The Neumann gap of a polyomino of 26 squares

· A B C · · · · · · ·
· · D · · · · · · · ·
· E F G · · · · · · ·
· · · H I · · · · · ·
J K L M · · · · N · ·
O P · Q R S T U V W X
· · · · Y · · · · Z ·

With ∂ψ/∂n = 0 on the boundary of these 26 unit squares, the continuum −∇² has λ₁ = 0. Bound λ₂. Refine the bounds with high-order elements.

Bounds are rounded outwards (lower ones down, upper ones up). Widths come from the printed bounds.

Let m be the mean of ψ on a square. Over adjacent pairs, Σ(m − m′)² ≤ ∫|∇ψ|², and the variance within the squares is at most ∫|∇ψ|²/π². Adding the variances between and within them gives 1/λ₂ ≤ 1/a + 1/π², where a is the gap of the squares' graph Laplacian.

Dropping OP leaves a tree. Join every pair of squares by its path. By Cauchy–Schwarz, 26/a is at most the largest total length of the paths through one link.

link | smaller side | sizes | each side's summed distances to it | total length
MQ | NQRSTUVWXYZ | 11, 15 | 43, 46 | 11×15 + 15×43 + 11×46 = 1316
QR | NRSTUVWXYZ | 10, 16 | 33, 61 | 10×16 + 16×33 + 10×61 = 1298
RS | NSTUVWXZ | 8, 18 | 24, 78 | 8×18 + 18×24 + 8×78 = 1200
HM | ABCDEFGHI | 9, 17 | 24, 67 | 9×17 + 17×24 + 9×67 = 1164
ST | NTUVWXZ | 7, 19 | 17, 96 | 7×19 + 19×17 + 7×96 = 1128
GH | ABCDEFG | 7, 19 | 16, 85 | 7×19 + 19×16 + 7×85 = 1032
TU | NUVWXZ | 6, 20 | 11, 115 | 6×20 + 20×11 + 6×115 = 1030
FG | ABCDEF | 6, 20 | 10, 104 | 6×20 + 20×10 + 6×104 = 944
UV | NVWXZ | 5, 21 | 6, 135 | 5×21 + 21×6 + 5×135 = 906
LM | JKLOP | 5, 21 | 8, 87 | 5×21 + 21×8 + 5×87 = 708
DF | ABCD | 4, 22 | 5, 125 | 4×22 + 22×5 + 4×125 = 698
KL | JKOP | 4, 22 | 4, 108 | 4×22 + 22×4 + 4×108 = 608
VW | WXZ | 3, 23 | 2, 157 | 3×23 + 23×2 + 3×157 = 586
BD | ABC | 3, 23 | 2, 147 | 3×23 + 23×2 + 3×147 = 556
JK | JO | 2, 24 | 1, 131 | 2×24 + 24×1 + 2×131 = 334
WX | X | 1, 25 | 0, 181 | 25 + 181 = 206
WZ | Z | 1, 25 | 0, 181 | 25 + 181 = 206
AB | A | 1, 25 | 0, 171 | 25 + 171 = 196
BC | C | 1, 25 | 0, 171 | 25 + 171 = 196
NV | N | 1, 25 | 0, 161 | 25 + 161 = 186
JO | O | 1, 25 | 0, 155 | 25 + 155 = 180
EF | E | 1, 25 | 0, 133 | 25 + 133 = 158
KP | P | 1, 25 | 0, 133 | 25 + 133 = 158
RY | Y | 1, 25 | 0, 109 | 25 + 109 = 134
HI | I | 1, 25 | 0, 107 | 25 + 107 = 132

So a ≥ 13/658 and λ₂ ≥ 0.0197. The full Laplacian has the diagonal (1, 3, 1, 2, 1, 3, 2, 3, 1, 2, 3, 2, 3, 1, 2, 2, 2, 3, 2, 2, 2, 3, 3, 1, 1, 1). With 0.0291 taken off it, the pivots are 0.971, 1.94, 0.456, 0.873, 0.971, 0.796, 0.714, 1.57, 0.334, 1.97, 2.46, 1.56, 0.482, 0.971, 1.30, −0.045, 14.6, 2.90, 1.63, 1.36, 1.23, 1.13, 2.09, 0.492, 0.474, 0.00031. Only P's is negative, so a > 0.0291 and λ₂ ≥ 0.0290. From above, try a bilinear ψ with these corner values:

  · −15 −15 −15 −15   ·   ·   ·   ·   ·   ·   ·
  · −15 −14 −14 −15   ·   ·   ·   ·   ·   ·   ·
  · −13 −13 −12 −11   ·   ·   ·   ·   ·   ·   ·
  · −13 −13 −10  −9  −8   ·   ·   ·   ·   ·   ·
 −7  −7  −6  −6  −7  −8   ·   ·  21  20   ·   ·
 −7  −7  −6  −4  −1   5   9  14  19  21  23  23
 −7  −7  −7  −1   1   4   9  14  18  22  23  23
  ·   ·   ·   ·   3   2   ·   ·   ·  23  22   ·

Summed from A to Z, ∫|∇ψ|² = (4 + 6 + 4 + 16 + 0 + 34 + 30 + 58 + 10 + 0 + 6 + 16 + 118 + 12 + 0 + 4 + 76 + 132 + 124 + 150 + 124 + 58 + 16 + 0 + 22 + 4)/6 = 512/3, ∫ψ² = (7834 + 7572 + 7834 + 6328 + 6084 + 5200 + 3984 + 2332 + 2308 + 1764 + 1524 + 1096 + 784 + 14766 + 1764 + 1642 + 94 + 246 + 1702 + 4836 + 9568 + 14428 + 17830 + 19044 + 232 + 18226)/36 = 79511/18 and ∫ψ = 0. Without its mean, ψ gives λ₂ ≤ 0.0387. On triangles of diameter h, Crouzeix–Raviart elements with Liu's correction, and conforming linear ones, give these lower and upper bounds:

h | edges | lower | upper | width/upper | time
1 | 182 | 0.0312 | 0.0388 | 20% | 10 ms
1/2 | 676 | 0.0333 | 0.0365 | 8.8% | 20 ms
1/4 | 2600 | 0.0342 | 0.0356 | 3.9% | 50 ms
1/8 | 10192 | 0.03465 | 0.03515 | 1.4% | 0.4 s (also bounding λ₃ to λ₆)

The finest mesh also proves λ₃ ≥ ρ = 0.0848. For a normalized trial state u of energy Λ < ρ and a field σ with div σ = −Λu and σ·n = 0 on the walls, let η² = ∫|σ − ∇u|². Lehmann–Goerisch gives 1/λ₂ ≤ 1/Λ + ρη²/(Λ²(ρ − Λ)).

degree | triangles | η² | lower | upper Λ | width/upper | time
2 | 104 | 0.0010 | 0.0339 | 0.03564 | 4.9% | 20 ms
3 | 512, graded | 1.23×10⁻⁵ | 0.034888 | 0.0349095 | 0.062% | 80 ms
4 | 920, graded | 3.56×10⁻⁷ | 0.03490015 | 0.03490076 | 0.0017% | 0.2 s